Bose–Hubbard model on the four-dimensional hypercubic lattice at fixed chemical potential: moment bootstrap

Each site of the infinite four-dimensional hypercubic lattice holds any number of bosons, n = b†b. A site has 8 neighbours.
H = −Σ_⟨ij⟩ (b_i†b_j + h.c.) + 30 Σ n_i(n_i − 1) − 3 Σ n_i.
Bound e, the lowest energy per site over all particle numbers.

Bounds and proved ranges are rounded outwards (lower ends down, upper ends up). Gaps come from the rounded bounds.

For a first lower bound, dropping (b_i − b_j)†(b_i − b_j) ≥ 0 from every bond leaves 30n(n − 1) − 11n on each site. For n = 0, 1, 2, … this convex function starts 0, −11, 38, 147, so e ≥ −11.

Trial states give the upper bounds −4.164 from a mean-field product with ⟨n⟩ = 0.70 and |⟨b⟩| = 0.56; −4.190 from a product of clusters of 4 sites.

The bootstrap works with the moments of a large periodic lattice's ground state, which stays a ground state when averaged over the space group, complex conjugation and the global phase. Let 1 be a neighbour of site 0, and average over the choices. Then
e = −3⟨n⟩ + 30⟨b†²b²⟩ − 8⟨b₀†b₁⟩.
Minimizing this under constraints that the ground state obeys gives a lower bound. For any operators O, the matrix ⟨O†O′⟩ is positive (positivity), and ⟨[H, O]⟩ = 0 (stationarity). As no O can lower the energy, the matrix G(O, O′) = ½⟨O†[H, O′] + O′†[H, O]⟩ is positive too (stability). For example,
G(b, b) = 3⟨n⟩ − 60⟨b†²b²⟩ + 8⟨b₀†b₁⟩
G(b†, b†) = −3 + 117⟨n⟩ + 60⟨b†²b²⟩ − 8⟨b₀†b₁⟩
G(n, n) = 8⟨b₀†b₁⟩
G(b², b²) = −54⟨b†²b²⟩ − 120⟨b†³b³⟩ + 16⟨b₀†²b₀b₁⟩
G(b†b², b†b²) = −57⟨b†²b²⟩ − 177⟨b†³b³⟩ − 60⟨b†⁴b⁴⟩ + 16⟨b₀†²b₀b₁⟩ + 8⟨b₀†³b₀²b₁⟩
G(b†², b†²) = 108 + 936⟨n⟩ + 774⟨b†²b²⟩ + 120⟨b†³b³⟩ − 32⟨b₀†b₁⟩ − 16⟨b₀†²b₀b₁⟩
G(b, b†b²) = −57⟨b†²b²⟩ − 60⟨b†³b³⟩ + 8⟨b₀†²b₀b₁⟩

The first rung is positivity for the operators 1, b₀², b₀³, and b, b† and n on site 0 and its 8 neighbours. Later rungs add stationarity and stability, which grow with the moments in use, and these groups of operators with their adjoints (not counting any that the first rung has):
hops (16 operators): b_i†b_j, n_j on bonds at site 0
cubics (82 operators): b_i, n_i b_i, n_i b_j, b_i†b_j² on the hops' bonds
pairs (33 operators): b_i², b_i b_j there
quartics (49 operators): b_i†²b_i², b_i†²b_i b_j, n_i n_j there
integers: ⟨O†(n₀ − m)(n₀ − m − 1)O′⟩ is positive, for m = 0…3 and O of degree 2 or less
Each dual certificate is checked in interval arithmetic. Its residual is controlled by a priori bounds ⟨b†ᵏbᵏ⟩ ≤ 1.2, 0.22, 0.074, 0.026, … for k = 1, 2, …, which follow from G(bᵏ, bᵏ) ≥ 0.

Each row keeps the earlier constraints. Where there was a choice, the first column shows the gap that each candidate would leave, and the best was taken. Gaps to −4.190 are relative to the size of the best trial state's hopping energy, which is 2.55.
gap if added | added | moments | largest matrix | e ≥ | gap | seconds (other candidates excluded)
– | first rung | 9 | 10 | −11.001 | 267% | 0.03
– | stationarity and stability | 15 | 10 | −11.001 | 267% | 0.03
hops 111%, cubics 25%, pairs 267%, quartics 267%, integers 265%* | cubics | 57 | 50 | −4.819 | 25% | 0.1
hops 24%, pairs 23%, quartics 24%, integers 22% | integers | 86 | 50 | −4.742 | 22% | 0.3
hops 21%, pairs 22%, quartics 21% | hops | 114 | 50 | −4.736 | 21% | 0.7
pairs 21%*, quartics 14% | quartics | 355 | 75 | −4.542 | 14% | 3
– | pairs | 355 | 75 | −4.540 | 14% | 2
The last rung has 25 stationarity equations. Its gap is 66% without stability, 21%* without quartics, 20% without hops, 17% without cubics and still 14% without any one of integers, pairs or stationarity. An asterisk means that the solver stalled short of the optimum, and the entry is the best that was certified with those constraints or some of them.

Some optimal moments of the first and last rungs follow. They are uncertified, and quantities at an optimum use their unrounded values. Extremizing a moment on the last rung, with the energy held below the best trial state's, proves a range for it. A dash marks a first-rung moment that isn't in e.
moment | first rung | last rung | proved range
⟨n⟩ | 1.00 | 0.72 | 0.60 to 0.88
⟨b†²b²⟩ | 0.000 | 0.018 | 0.009 to 0.022
⟨b₀†b₁⟩ | 1.00 | 0.37 | 0.25 to 0.38
⟨n₀n₁⟩ | – | 0.48 | 0.32 to 0.75
⟨b†³b³⟩ | – | 0.00012 | −0.00001 to 0.00030
At the last optimum, G(b, b†b²)² ≤ G(b, b) G(b†b², b†b²) reads 0.467² ≤ 3.99 × 0.103. The density is strictly between 0 and 1, which excludes a Mott insulator of integer filling. Maximizing e under the same constraints, with no trial state, gives e ≤ −3.111. In all, −4.540 ≤ e ≤ −4.190. Fitted to the last rung's moments, the operator A ≈ b₀ + 6n₀b₀ − 0.28 Σ_j b_j + 0.063n₀ Σ_j b_j − 0.086 Σ_j n_j b_j has ⟨A†A⟩ = 0.0059 before rounding, against 0.72 for its first term alone, so its square is a nearly tight constraint.

With stationarity, stability, cubics, integers and hops added, at other chemical potentials:
coefficient of Σ n | e ≥ | trial state's e | ⟨n⟩
−18 | −18.51 | −18.26 | 0.961 to 1.009
−33 | −33.50 | −33.26 | 0.987 to 1.024